Branching on symmetry in a 2-RDM bound: 9 electrons in 8 orbitals of VO(NH₂)⁻ with its V–N bond stretched to 3.35 Å

VO(NH₂)⁻, bent to 120°, with its V–N bond stretched from 1.94 to 3.35 Å. Its heavy atoms lie in the xy plane. Bond lengths in Å: V–O 1.64. We keep 9 electrons in 8 localized ROHF/def2-SVP orbitals of the quartet, and freeze the other 32. Filled in the mean field: 1 = sp(N), 2 = πz(V–O), 3 = p(N). Half filled: 4 = sd(V), 5 = d(V), 6 = d′(V). Empty: 7 = πz*(V–O), 8 = d′′(V).

H = Σ h_pq E_pq + ½ Σ (pq|rs)(E_pq E_rs − δ_qr E_ps), where E_pq = a_p†a_q + b_p†b_q, and a and b annihilate up and down electrons. Our bounds are for this finite model, defined by these rounded integrals, with h_pq = h_qp, (pq|rs) = (qp|rs) = (rs|pq) and all others zero. Repulsion integrals under 5 were replaced by their mean field. All energies are in millihartree.
h11 = −2777, h22 = −2325, h33 = −2418, h44 = −2073, h55 = −2737, h66 = −2656, h77 = −2598, h88 = −2635, h14 = 81, h16 = −26, h18 = −40, h25 = 31, h27 = −182, h34 = 19, h36 = −1, h46 = −195, h48 = −109, h57 = −7, h68 = 32
(11|11) = 657, (11|22) = 140, (11|33) = 547, (11|44) = 172, (11|55) = 190, (11|66) = 183, (11|77) = 180, (11|88) = 201, (22|22) = 636, (22|33) = 123, (22|44) = 258, (22|55) = 332, (22|66) = 324, (22|77) = 397, (22|88) = 366, (33|33) = 617, (33|44) = 147, (33|55) = 156, (33|66) = 151, (33|77) = 150, (33|88) = 165, (44|44) = 344, (44|55) = 426, (44|66) = 419, (44|77) = 403, (44|88) = 387, (55|55) = 744, (55|66) = 675, (55|77) = 630, (55|88) = 617, (66|66) = 687, (66|77) = 608, (66|88) = 592, (77|77) = 637, (77|88) = 571, (88|88) = 602
(13|13) = 70, (14|14) = 7, (18|18) = 10, (25|25) = 5, (27|27) = 81, (28|28) = 6, (45|45) = 14, (46|46) = 34, (47|47) = 12, (48|48) = 15, (56|56) = 19, (57|57) = 25, (58|58) = 23, (67|67) = 21, (68|68) = 23, (78|78) = 22
(11|14) = −52, (11|16) = 14, (11|18) = 52, (11|27) = 14, (11|34) = −6, (11|46) = 7, (11|48) = −6, (22|14) = 7, (22|18) = −12, (22|25) = 14, (22|27) = −109, (22|46) = 26, (22|48) = 12, (22|57) = −10, (22|68) = −14, (33|14) = −43, (33|16) = 12, (33|18) = 45, (33|27) = 10, (33|34) = −8, (33|48) = −6, (44|14) = 11, (44|18) = −15, (44|25) = −10, (44|27) = 51, (44|46) = 27, (44|48) = 25, (55|14) = 13, (55|16) = −6, (55|18) = −29, (55|25) = −19, (55|27) = 102, (55|46) = 80, (55|48) = 55, (66|14) = 13, (66|16) = −6, (66|18) = −27, (66|25) = −14, (66|27) = 96, (66|46) = 72, (66|48) = 48, (66|57) = 14, (66|68) = −7, (77|14) = 13, (77|16) = −5, (77|18) = −25, (77|25) = −11, (77|27) = 75, (77|46) = 71, (77|48) = 45, (77|68) = −14, (88|14) = 10, (88|16) = −5, (88|18) = −26, (88|25) = −13, (88|27) = 65, (88|46) = 56, (88|48) = 48, (88|68) = −7
(13|34) = −6, (13|38) = 7, (14|18) = −8, (18|27) = −5, (25|27) = −11, (25|57) = 7, (26|67) = 6, (27|46) = 17, (27|48) = 11, (45|78) = 6, (46|48) = 9, (47|78) = 6, (56|58) = −5, (56|67) = −5, (57|68) = −5, (58|67) = 9

We want a narrow window on the energy E of the lowest quartet. Does symmetry help more than further positivity conditions? The variational 2-RDM (two-electron reduced density matrix) lower bound, or bootstrap, is a semidefinite program. Its unknowns are the one- and two-body moments (expectation values), and it minimizes ⟨H⟩ under conditions that the true state meets. The moments that it finds, the minimizer, need not be those of any state. They can be taken real, and averaged over spin rotations and the changes of orbitals' signs that leave H unchanged. For an open shell, averaging over rotations makes the program smaller but the bound weaker. We start with the sum rules ⟨N⟩ = 9, ⟨E_pq N⟩ = 9⟨E_pq⟩ and ⟨S²⟩ = 15/4, and with ⟨O†O⟩ ≥ 0 for every O that removes two electrons (the P condition), adds two (Q) or moves one (G). Our plan from the start is to branch on a symmetry. In the first step we compare that with some cheap conditions, and then we set a target for the gap. At each later step we try further conditions, going on to larger ones, up to a limit, if none gains much. We shortlist them by their results, and from that list keep the cheapest that meets the target, or else the cheapest that gains at least three quarters as much as the best.

For orbital 1, say, α1 = a1†a1, β1 = b1†b1, α1′ = 1 − α1, n1 = E11, m1 = 2 − n1, q1 = n1 − 1, S1 is its spin, and s1 and d1 project on single and double occupation. A configuration lists the number of electrons in each orbital. The upper bound comes from a trial state, here the lowest quartet eigenvector, at −12239.008. Its main configurations, with their weights rounded down, are 22211100 97.5%, 21211110 0.76%, 20211120 0.74%, 22210011 0.64%, 21201111 0.11%, 22201101 0.08%. Numbers are computed in floating point unless they are called proved. Proved bounds are rounded outwards. Unproved energies and gains can be off by 1 in their last digit, as we round them so that they add up. Working uses the printed numbers, an expectation value given without working uses the unrounded moments, and a 0 may be a small number rounded.

Step 1. P, Q and G give −12245.553, which leaves a gap of 6.545. We show a few of the moments, rounded, in units of 10⁻⁴. We mostly pick ones that differ a lot from the trial state's, or that a test below depends on.
moment | meaning | trial state | minimizer
m2 | holes in πz(V–O) | 248 | 531
n8 | electrons in d′′(V) | 90 | 480
q4 | excess electrons in sd(V) | −21 | −57
m2n8 | holes in πz(V–O) times electrons in d′′(V) | 18 | 507
m2q4 | holes in πz(V–O) times excess electrons in sd(V) | −15 | 179
E72 | an electron from πz(V–O) to πz*(V–O) | 841 | 1196
E72² | a pair from πz(V–O) to πz*(V–O) | −1713 | −2612
Against the trial state, the minimizer changes the terms of H that move no electrons by +12.07. Among the others, it saves most on moving a pair from πz(V–O) to πz*(V–O) (−7.28), then an electron from πz(V–O) to πz*(V–O) (−4.79), then two electrons from d(V) and d′(V) to πz*(V–O) and d′′(V) (−2.84).

To find the numbered tests, we scan thousands of simple inequalities at the minimizer, and pick a few that it breaks, favouring short ones with a large estimated gain.

(1) X = α4 + β4 − α2′ takes integer values, so X(X − 1) ≥ 0.
⟨½X(X − 1)⟩ = ⟨α2′ − α2′α4 − α2′β4 + α4β4⟩ = 265 − 170 − 185 + 5 = −85, which is impossible. The trial state gives 8.

Erdahl's T2 condition is ⟨O†O + OO†⟩ ≥ 0 for any sum O of products of a creator followed by two annihilators. The three-body terms cancel. Three sets in braces give the orbitals for each of O's three factors. Doublet or quartet limits O to that spin. We can ask that a few orbitals have a positive reduced density matrix, with only the electron numbers and spins that the other orbitals can complete. Its higher moments are new unknowns, shared with any other condition on those orbitals. Three-positivity is ⟨O†O⟩ ≥ 0 for every O with terms of degree one and three, with the three-body moments as new unknowns.
A condition's cost is its number of Lagrange multipliers: one for an equation or inequality, and r(r + 1)/2 for each spin block with r rows, which makes 6304 for P, Q and G. Its least eigenvalue is that of its matrix at the current minimizer, in the moments' units, with a row for each distinct product of operators. Its gain is the rise in the bound when we add it and solve again. A density matrix has a row for each allowed state. Higher moments are chosen to make the least eigenvalue as large as possible, even where kept conditions share them.
To search for good orbitals for a type of condition, we estimate the gains of many choices, solve with up to three of the most promising, and list the best. Other candidates may just take the orbitals of a numbered test. In all we solve with 8 conditions, and list 6.
condition | cost | least eigenvalue | gain
density matrix of {2,4} | 15 | −21 | 0.375
(1) for every choice of orbitals | 56 | – | 0.396
density matrices of {2,5,7}, {2,6,7} and {2,7,8} | 312 | −13 | 3.307
T2 on {2,6,7,8}†{2}{4,5,7,8} | 664 | −157 | 1.506
quartet T2 on {2,5,6,8}†{2,6,7,8}{5,6,7,8} | 820 | −26 | 0.249
three-positivity on {2,5,7} | 1094 | −106 | 1.862

Now consider symmetry. Every term of H changes the number of electrons in {2,5,7} by an even amount, so an eigenstate can be taken to have a definite parity there, which is that of the number of singly occupied orbitals.
{2,5,7} is odd in the trial state, which requires four inequalities. The minimizer does worst on −1 + s2 + s5 + s7 ≥ 0, with ⟨−1 + s2 + s5 + s7⟩ = −10000 + 155 + 9729 + 228 = 112, which passes this test.

We can add the density matrix of such a set with both parities, or branch: solve once with only its even states and once with only its odd ones, and take the lower of the two bounds.
orbitals | both parities | even | odd | gain
{2,5,7} | −12243.691 | −12199.808 | −12243.088 | 2.465
As planned, we branch on {2,5,7}, which gains less than the best of the conditions above, even though we put a low cap on their cost. The density matrix with both parities already gives 1.862 of that gain. Adding all of T1 instead, as defined below, would gain 3.414 at a cost of 15792. The even branch is already above the trial state, so only the odd one needs more work, and its gap is 4.080. We set a target of 0.7. From now on, a density matrix keeps only the states that can occur in that branch.

Step 2.
moment | meaning | trial state | minimizer
q6 | excess electrons in d′(V) | −65 | −167
m2q4 | holes in πz(V–O) times excess electrons in sd(V) | −15 | 101
m2q6 | holes in πz(V–O) times excess electrons in d′(V) | −1 | −300
q4n7 | excess electrons in sd(V) times electrons in πz*(V–O) | −15 | 71
E72² | a pair from πz(V–O) to πz*(V–O) | −1713 | −2283

The negative eigenvalues of the whole T2 matrix, over spin orbitals, add up to −4810 in those units, with most weight on products of the orbitals 7†67 (3%), 5†27 (3%), 7†57 (3%) and 6†27 (3%).

(2) An orbital that is empty or doubly occupied acts as a spin ½ (Anderson's pseudospin), which adding a pair flips. W = ¼[(n4 − 1)(n7 − 1) − (E47² + E74²)] is a product of the pseudospins of sd(V) and πz*(V–O). It is ¼ or −¾ if neither is singly occupied, and otherwise 0. So W ≤ ¼(1 − s4).
⟨¼(1 − s4) − W⟩ = ⟨¼ + ¼ q4 − ¼ s4 − ¼ q4n7 + ½ E74²⟩ = 2500 + ¼(−32) − ¼(9953) − ¼(71) + ½(−2) = −15, which is impossible. The trial state gives 3.9. Mixing in 15/18.9 ≈ 79% of the trial state would repair it, so alone it can close at most that much of the gap.

(3) X = α4 + β4 − β2′ − α3′ takes integer values, so X(X − 1) ≥ 0.
⟨½X(X − 1)⟩ = ⟨β2′ + α3′ + β2′α3′ − β2′α4 − β2′β4 − α3′α4 − α3′β4 + α4β4⟩ = 226 + 0 + 0 − 149 − 128 − 0 − 0 + 8 = −43, which is impossible. The trial state gives 7.9.

(4) X = −q4 − q6, or 2 less the electrons in sd(V) and d′(V), takes integer values, so X² ≥ X.
⟨X⟩ = ⟨−q4 − q6⟩ = −(−32) − (−167) = 199
⟨X²⟩ = ⟨2 − s4 − s6 + 2 q4q6⟩ = 20000 − 9953 − 9822 + 2(−49) = 127
⟨½X(X − 1)⟩ = ½(127) − ½(199) = −36, which is impossible. The trial state gives 0.7.

T2′ extends T2 by letting each of its two squares add its own single annihilators, on any of the same orbitals, to O. Braces limit O to some orbitals.
We solve with 13 conditions, and list 10.
condition | cost | least eigenvalue | gain
(2) alone | 1 | – | 0.026
density matrix of {4,7} | 15 | −8.5 | 0.090
(4) for every choice of orbitals | 28 | – | 0.092
density matrix of {2,3,4} | 104 | −2.9 | 0.224
(3) for every choice of orbitals | 168 | – | 0.235
density matrices of {2,6,7}, {2,7,8} and {4,6,7} | 312 | −4.8 | 1.729
T2 on {2,6,7} | 423 | −89 | 0.539
T2′ on {2,6,7} | 606 | −132 | 0.900
T2 on {2,6,7,8}†{2}{4,5,7,8} | 664 | −71 | 0.661
T2′ on {2,6,7}†{2,7}{2,4,6,7} | 1110 | −143 | 1.311
We keep the density matrices of {2,6,7}, {2,7,8} and {4,6,7}, and the gap falls to 2.351.

Step 3.
moment | meaning | trial state | minimizer
n8 | electrons in d′′(V) | 90 | 273
s4 | sd(V) singly occupied | 9977 | 9934
s6 | d′(V) singly occupied | 9934 | 9818
S2·S4 | spin correlation of πz(V–O) and sd(V) | −13 | 44
E72 | an electron from πz(V–O) to πz*(V–O) | 841 | 928

T1 is like T2, but for products of three annihilators. The negative eigenvalues of T1 add up to −513, led by 278 (16%), 247 (15%), 244 (10%) and 245 (8%). Those of T2 add up to −2965, led by 5†27 (3%), 7†57 (3%), 6†27 (3%) and 2†24 (3%).

(5) While sd(V) holds one electron, the other orbitals have spin 1 or 2, to make 3/2 in all. Then S4·S = ½(S² + S4² − (S − S4)²) is 5/4 or −¾. So S4·S ≤ (5/4) s4.
⟨S4·S⟩ = ⟨¾ s4 + S1·S4 + S2·S4 + S3·S4 + S4·S5 + S4·S6 + S4·S7 + S4·S8⟩ = ¾(9934) + 0 + 44 + 0 + 2454 + 2434 + 51 + 27 = 12460.5
⟨(5/4) s4 − S4·S⟩ = (5/4)(9934) − 12460.5 = −43, which is impossible. The trial state gives 0.5.

(6) Let T = S4 + S8, the spin of sd(V) and d′′(V), and R = S − T. They must couple to spin 3/2, so T·S = ½(S² + T² − R²) is 0 if T² = 0, and otherwise has these ranges: T² = ¾, −¾ to 5/4; T² = 2, −3/2 to 5/2. So 1 + 2 T² − 2 T·S ≥ 0.
⟨T·R⟩ = ⟨S1·S4 + S2·S4 + S3·S4 + S4·S5 + S4·S6 + S4·S7 + S1·S8 + S2·S8 + S3·S8 + S5·S8 + S6·S8 + S7·S8⟩ = 0 + 44 + 0 + 2454 + 2434 + 51 + (−3) + 17 + 0 + 12 + 22 + 39 = 5070
With T·S = T² + T·R, ⟨1 + 2 T² − 2 T·S⟩ = ⟨1 − 2 T·R⟩ = 10000 − 2(5070) = −140, which is impossible. The trial state gives 3.4.

We solve with 18 conditions, and list 12.
condition | cost | least eigenvalue | gain
(6) alone | 1 | – | 0.241
(5) alone | 1 | – | 0.117
(5) for every choice of orbitals | 8 | – | 0.117
(6) for every choice of orbitals | 28 | – | 0.241
T2 on {1,8} | 39 | 0 | 0.000
T2′ on {1,8} | 81 | 0 | 0.000
density matrices of {1,4,8}, {2,4,5}, {2,4,6} and {2,4,7} | 416 | −3.8 | 0.394
T2′ on {2,6,7}†{2,7}{2,4,6,7} | 1110 | −17 | 0.063
T2′ on {4,5,6,8}†{2}{4,5,6,7} | 1126 | −48 | 0.408
T1 on {2,4,5,6,7,8} | 2695 | −67 | 0.875
T2′ on {5,6,7,8} | 2928 | −41 | 0.443
T2′ on {2,5,7,8}†{2,4,6}{2,4,5,6} | 2928 | −54 | 0.252
The last addition has cut the gain of T2′ on {2,6,7}†{2,7}{2,4,6,7} from 1.311 to 0.063. We keep T1 on {2,4,5,6,7,8}, and the gap falls to 1.476.

Step 4.
moment | meaning | trial state | minimizer
d8 | d′′(V) doubly occupied | 1 | 4
n8 | electrons in d′′(V) | 90 | 224
s6 | d′(V) singly occupied | 9934 | 9872
q5n8 | excess electrons in d(V) times electrons in d′′(V) | −65 | −117
E72 | an electron from πz(V–O) to πz*(V–O) | 841 | 875
Against the trial state, the minimizer changes the terms of H that move no electrons by +3.57. Among the others, it saves most on moving an electron from πz(V–O) to πz*(V–O) (−1.16), then two electrons from d(V) and d′(V) to πz*(V–O) and d′′(V) (−0.94), then an electron from sd(V) to d′(V) (−0.78).

The negative eigenvalues of T1 add up to −85, led by 178 (12%), 244 (9%), 378 (8%) and 247 (8%). Those of T2 add up to −1305, led by 5†27 (5%), 7†57 (4%), 6†27 (4%) and 7†55 (4%).

(7) X = q5 + n8, the electrons in d(V) and d′′(V) less 1, takes integer values, so X² ≥ X.
⟨X⟩ = ⟨q5 + n8⟩ = −91 + 224 = 133
⟨X²⟩ = ⟨1 + n8 − s5 + 2 d8 + 2 q5n8⟩ = 10000 + 224 − 9902 + 2(4) + 2(−117) = 96
⟨½X(X − 1)⟩ = ½(96) − ½(133) = −18.5, which is impossible. The trial state gives 1.

A triangle inequality says that the probabilities of an occupation pattern on three spin orbitals and of its opposite have a nonnegative sum.
We solve with 15 conditions, and list 10.
condition | cost | least eigenvalue | gain
(7) alone | 1 | – | 0.022
density matrix of {5,8} | 15 | −2.3 | 0.022
density matrices of {1,2,8}, {1,4,8} and {1,7,8} | 312 | −0.12 | 0.021
density matrix of {5,6,7,8} | 878 | −1.2 | 0.702
all triangle inequalities | 1120 | 0.04 | 0.000
density matrices of {2,4,6,7} and {5,6,7,8} | 1756 | −1.2 | 0.955
T2 on {5,6,7,8} | 2380 | −26 | 0.162
T2′ on {4,5,6,7,8}†{5,7}{2,6,7} | 2603 | −37 | 0.335
quartet T2 on {1,2,3,4,5,7,8}†{1,4,6,7,8}{2,4,6,7,8} | 5565 | −0.41 | 0.004
T1 on {1,2,4,5,6,7,8} | 6958 | −3.7 | 0.056
We keep the density matrices of {2,4,6,7} and {5,6,7,8}, and the gap falls to 0.521.

That meets the target. Without branching, the same additions and the density matrix of {2,5,7} with both parities would leave 0.734. For comparison, the odd branch would leave 2.310 with all of T1 at a cost of 15792, or 0.129 with all of T2′ at a cost of 164856.

For the member of the multiplet with Sz = S, which S₊ annihilates, instead of the average over rotations, P, Q and G alone would cost 18200 and leave an energy gap of 0.722.

For the conditions that we kept, the Lagrange multipliers write H as a constant plus terms with nonnegative expectation values (a sum-of-squares certificate, too long to print). Rounding them and the trial state, checking in exact arithmetic and rounding the result outwards proves that the even branch is at least −12199.809, and that −12239.530 ≤ E ≤ −12239.008.
Evaluating the certificate in the trial state shows where the remaining gap is, rounded so as to add up: 0.026 in P, 0.030 in Q, 0.211 in G, 0.041 in the density matrix of {2,5,7}, 0.004 in the density matrices of {2,6,7}, {2,7,8} and {4,6,7}, 0.075 in T1 on {2,4,5,6,7,8} and 0.134 in the density matrices of {2,4,6,7} and {5,6,7,8}.